Onsager's bound for 52 ions in a round harmonic trap

52 classical point ions move in three dimensions: 50 of kind A (charge q = 1, stiffness s = 1) and 2 of kind B (charge q = 3, stiffness s = 8). A pair at distance r has the energy qq′/r, and the trap gives each particle qsρ²/2, where ρ is its distance from the centre. Enclose the lowest energy E₀.

Bounds are rounded outwards (lower ones down, upper ones up). Percentage gaps come from the printed bounds.

Onsager's idea is to smear each charge over a ball of radius a. By Newton's theorem that can only lower the repulsions, and it adds the self-energy 3q²/(5a). The result is a charged fluid, whose energy is convex in its density, so it can't lie below the fluid's equilibrium.

The fluid. A layer that encloses the charge y balances at ρ³ = y/s, and adds (3/2)(sy²)^(1/3) per unit charge, whose integral is 0.9(sy⁵)^(1/3). Stiffer kinds lie inside, with empty gaps between them.
kind | y | ρ | energy
B | 0 to 6 | 0 to 0.909 | 35.661
A | 6 to 56 | 1.817 to 3.826 | 719.886
The total is 755.547.

Smearing also raises a particle's trap energy by (3/10)qsa². The two costs are least at a³ = q/s, when the ball has the fluid's density, and then total 0.9q²/a. The table uses the unrounded a.
kind | a | cost each | cost in all
A | 1 | 0.9 | 45.000
B | 0.7211 | 11.23245 | 22.465
Subtracting 67.465 gives E₀ ≥ 688.08.

The best of 300 numerical descents gives 688.08 ≤ E₀ ≤ 691.15. Its particles lie at these ρ:
kind | fluid | crystal | 2a | median distance to the nearest particle of any kind
A | 1.82–3.83 | 5 at 2.06–2.13, 45 at 2.90–3.25 | 2.00 | 1.55
B | 0.00–0.91 | 2 at 0.46 | 1.44 | 0.92

Overlapping balls account for 19.4% of the gap (uncertified, from unrounded values): 144 AA pairs within 2.00, the closest at 1.48 (7.6%) and 1 BB pair within 1.44, the closest at 0.92 (11.8%). The rest is the smeared crystal's energy above the fluid's. Relative to the correlation energy, 64.40, by which the crystal undercuts the 755.547 of the fluid, the gap is 4.8%. Other shapes, each at its best size, do no better:
smearing | lower bound | gap
hollow spheres | 684.71 | 10%
Gaussian clouds | 685.79 | 8.3%
balls of one radius, 0.885 | 686.41 | 7.4%

By the virial theorem the trap holds a third of E₀, so in any ground state its energy is between 229.36 and 230.39.